Free energy of a mixed-spin Heisenberg cluster on a ring of 4

Quantum spins a, c of size 3/2 and b, d of size 2 have H = ΣJ S·S′ = a·b + c·d − (a·d + b·c). With ħ and Boltzmann's constant 1, bound F = −T ln Z at T = 2.

Bounds are rounded outwards (lower ones down, upper ones up), and the gaps between them come from the printed numbers.

There are 4² × 5² = 400 states. With X = S(S + 1) = 15/4 and 6, the means mₙ of Hⁿ over them are m₁ = 0, m₂ = ΣJ²XX′/3 = (2×(15/4)×6 + 2×(15/4)×6)/3 = 30 and, with no triangles, m₃ = −ΣJ³XX′/6 = −(2×(15/4)×6 − 2×(15/4)×6)/6 = 0. Exact integer traces give the next ones as 2736, 0, 350748, 0.

Adding angular momenta, a·b ≥ −9/2, −a·d ≥ −3, −b·c ≥ −3 and c·d ≥ −9/2, so H ≥ −15. Likewise a·b ≤ 3, −a·d ≤ 9/2, −b·c ≤ 9/2 and c·d ≤ 3, so H ≤ 15.

Z/400 is the mean over the spectrum of φ(x) = exp(−(1/2)x), whose derivatives alternate in sign. A Gauss, Radau or Lobatto rule replaces the spectrum by a few weighted nodes with the same first K moments. It fixes none, one or both of those two ends as nodes, and the others are the roots of an orthogonal polynomial. By Hermite's remainder it overestimates Z if it has a node at −15, and otherwise underestimates it.
K = 2: Radau gives (2/17) φ(−15) + (15/17) φ(2) ≈ 212.7 + 0.3, so F ≥ −22.706.
   Radau gives (15/17) φ(−2) + (2/17) φ(15) ≈ 2.398 + 7×10⁻⁵, so F ≤ −13.732.
K = 3: Lobatto gives (1/15) φ(−15) + (13/15) φ(0) + (1/15) φ(15) ≈ 120.5 + 0.9 + 4×10⁻⁵, so F ≥ −21.582.
   Gauss, from the roots of x² − 30, gives 0.5000 φ(−√30) + 0.5000 φ(√30) ≈ 7.733 + 0.032, so F ≤ −16.082.
K = 4: Radau, from the roots of 65x² − 306x − 1338, gives (204/5959) φ(−15) + 0.65503 φ(−2.757) + 0.31074 φ(7.465) ≈ 61.90 + 2.60 + 0.01, so F ≥ −20.317.
   Radau, from the roots of 65x² + 306x − 1338, gives 0.31074 φ(−7.465) + 0.65503 φ(2.757) + (204/5959) φ(15) ≈ 12.98 + 0.17 + 2×10⁻⁵, so F ≤ −17.135.
K = 5: Lobatto, from the roots of 65x² − 1338, gives (102/4429) φ(−15) + 0.47697 φ(−√86970/65) + 0.47697 φ(√86970/65) + (102/4429) φ(15) ≈ 41.64 + 4.61 + 0.05 + 1×10⁻⁵, so F ≥ −19.654.
   Gauss, from the roots of 5x³ − 456x, gives 0.1645 φ(−2√570/5) + (51/76) φ(0) + 0.16447 φ(2√570/5) ≈ 19.49 + 0.67 + 0.001, so F ≤ −17.990.
K = 6: Radau, from the roots of 10035x³ − 53755x² − 662130x + 1106526, gives 0.014492 φ(−15) + 0.27782 φ(−6.7780) + 0.59580 φ(1.5347) + 0.11189 φ(10.600) ≈ 26.20 + 8.23 + 0.28 + 0.0006, so F ≥ −19.078.
   Radau, from the roots of x³ + 5.357x² − 65.98x − 110.3, gives 0.1119 φ(−10.60) + 0.5958 φ(−1.535) + 0.2778 φ(6.778) + 0.01449 φ(15) ≈ 22.42 + 1.28 + 0.01 + 8×10⁻⁶, so F ≤ −18.314.

Twenty traces took 0.04 s. Gaps are relative to −T ln 400 − F, which is 6.65 at the last row's midpoint, and some odd K are skipped.
K | F ≥ | F ≤ | gap
6 | −19.078 | −18.314 | 11%
7 | −18.840 | −18.516 | 4.9%
8 | −18.702 | −18.584 | 1.8%
9 | −18.660 | −18.618 | 0.63%
10 | −18.638 | −18.626 | 0.18%
12 | −18.63133 | −18.63051 | 0.012%
14 | −18.630878 | −18.630832 | 0.00069%
16 | −18.6308534 | −18.6308512 | 3.3×10⁻⁵%
For the lower bound at K = 6, the floor −14.10 from a certified diagonalization gives −18.928.

The susceptibility has χT = tr M²e^(−H/T)/Z, with M = ΣSᶻ. The same rules bound that trace, on the spectrum weighted by M², and it is divided by the opposite bound on Z. The mean of M² over all states is ΣX/3 = 13/2, that of M²H is (2/9)ΣJXX′ = 0, and higher powers of H give 120, 0, 7812, 0. With K = 12:
T | F ≥ | F ≤ | χT ≥ | χT ≤
8 | −49.807 | −49.806 | 5.949 | 5.950
4 | −27.670 | −27.669 | 4.682 | 4.683
2 | −18.632 | −18.630 | 2.577 | 2.580
1 | −15.61 | −15.54 | 1.12 | 1.32
1/2 | −14.91 | −14.36 | 0.14 | 2.97